Certified bond orders and charges of divinyl ether in the extended Hubbard model

The molecule is C₄H₆O, with the SMILES C=COC=C. Its five heavy atoms, numbered in that order, have one π orbital each, and the four bonds are 1–2–3–4–5. The Hamiltonian is H = −t Σ hᵢⱼ + Σ εᵢnᵢ + U Σ nᵢ↑nᵢ↓ + V Σ (nᵢ − zᵢ)(nⱼ − zⱼ), where hᵢⱼ = Σσ (c†ᵢσ cⱼσ + h.c.) hops along a bond. Here t = 1, U = 3 and V = 0.5 on the bonds, so energies are in units of t. The site energy εᵢ is −3.5 on oxygen 3, and 0 elsewhere. The core charge zᵢ is 2 on atom 3, and 1 elsewhere.

Consider the lowest state of this finite lattice model with six π electrons and total spin S = Sᶻ = 0, or the equal mixture if there are several. We bound its expectation values of nine local operators X, such as h₁₂, n₃, n₂↑n₂↓ and S₁·S₂. A bond's order is ⟨hᵢⱼ⟩/2.

Bounds are rounded outwards (lower ones down, upper ones up). Ratios and percentages come from the printed numbers.

The Hückel levels are −4.029, −1, −0.704, 1 and 1.233, so six free electrons close a shell below a gap of 1.704. Atom by atom, the frontier orbitals are (0.56, 0.39, −0.28, 0.39, 0.56) at −0.704 and (0.50, −0.50, 0, 0.50, −0.50) at 1. A numerical eigenvector of spin 0 over 100 determinants shows that the lowest singlet has ⟨H⟩ ≤ −6.7833, against −6.2113 for the best determinant found, a correlation energy of 0.5720. So that singlet's ⟨X⟩ lies between the least and greatest values over all moments that obey its ceiling on ⟨H⟩, make ⟨A†B⟩ a positive semidefinite matrix, and have ⟨A†Z⟩ = 0 for Z = Σnᵢ − 6 and the total Sᶻ and S⁺. They are also invariant under spin rotations and the symmetry (1↔5, 2↔4). A and B run over 1, cᵢσ, nᵢ, nᵢ↑nᵢ↓, cᵢ↑cᵢ↓ and the spins Sᵢ and the families below, together with adjoints, spin-rotated images and i ↔ j.

level | added | moments | ⟨H⟩ ≥ | room under the ceiling | room/correlation energy | seconds for all X
1 | nᵢ↓cᵢ↑ on the 5 atoms | 62 | −6.9887 | 0.2054 | 36% | 1.6
2 | c†c and cc on all 10 pairs (the D, Q and G conditions) | 144 | −6.7872 | 0.0039 | 0.68% | 4.3
3 | Sᶻᵢcⱼ↑ + S⁻ᵢcⱼ↓ on the 4 bonds; nᵢcⱼ↑ on the 4 bonds; c†ⱼ↓cᵢ↑cᵢ↓ on the 4 bonds | 258 | −6.7848 | 0.0015 | 0.26% | 6.5
4 | stationarity conditions, ⟨[H, A†B]⟩ = 0, true of any eigenstate, for A and B of the form cᵢ↑ or nᵢ↓cᵢ↑ | 267 | −6.7848 | 0.0015 | 0.26% | 7.9

Each end of each interval on ⟨X⟩ has its own verified certificate.

X | free electrons | level 1 | level 2 | level 3 | level 4 | symmetry-averaged trial state
h₁₂ | 1.928 | [1.22, 1.87] | [1.596, 1.682] | [1.6160, 1.6675] | [1.6373, 1.6453] | 1.6434
h₂₃ | 0.484 | [0.32, 0.96] | [0.504, 0.591] | [0.5178, 0.5696] | [0.5372, 0.5503] | 0.5421
h₁₂ − h₂₃ | 1.444 | [0.37, 1.45] | [1.024, 1.159] | [1.0580, 1.1384] | [1.0876, 1.1079] | 1.1013
n₂ | 0.927 | [0.86, 1.22] | [0.995, 1.044] | [1.0047, 1.0334] | [1.0180, 1.0204] | 1.0188
n₃ | 1.898 | [1.56, 1.95] | [1.828, 1.876] | [1.8409, 1.8685] | [1.8522, 1.8578] | 1.8559
n₂↑n₂↓ | 0.215 | [0.06, 0.30] | [0.132, 0.162] | [0.1378, 0.1559] | [0.1457, 0.1481] | 0.1467
n₃↑n₃↓ | 0.900 | [0.57, 0.96] | [0.832, 0.877] | [0.8440, 0.8707] | [0.8549, 0.8604] | 0.8585
S₁·S₂ | −0.349 | [−0.63, 0.64] | [−0.538, −0.507] | [−0.5334, −0.5151] | [−0.5260, −0.5223] | −0.5247
S₂·S₃ | −0.022 | [−0.41, 0.29] | [−0.032, −0.016] | [−0.0265, −0.0178] | [−0.0246, −0.0191] | −0.0213

Level 1 proves that bond 1–2 has a higher order than 2–3. Level 2 proves that the interaction lowers ⟨n₂↑n₂↓⟩ and that the interaction lowers ⟨S₁·S₂⟩. Level 3 proves that atom 2 has a negative π charge. Subtracting level 4's intervals of h₁₂ and h₂₃ would give [1.0870, 1.1081], 1.04 times as wide as bounding the difference itself.

A worse trial state raises the ceiling. At level 3 the interval for h₂₃ then grows like this:

ceiling raised by | room | interval | width/√room
0 | 0.0015 | [0.5178, 0.5696] | 1.3
0.001 | 0.0025 | [0.5100, 0.5774] | 1.3
0.004 | 0.0055 | [0.4931, 0.5940] | 1.4
0.02 | 0.0215 | [0.4426, 0.6429] | 1.4

From the first row to the third, the width goes as the room to the power 0.51, near the ½ expected if the least energy at fixed ⟨X⟩ is quadratic in ⟨X⟩.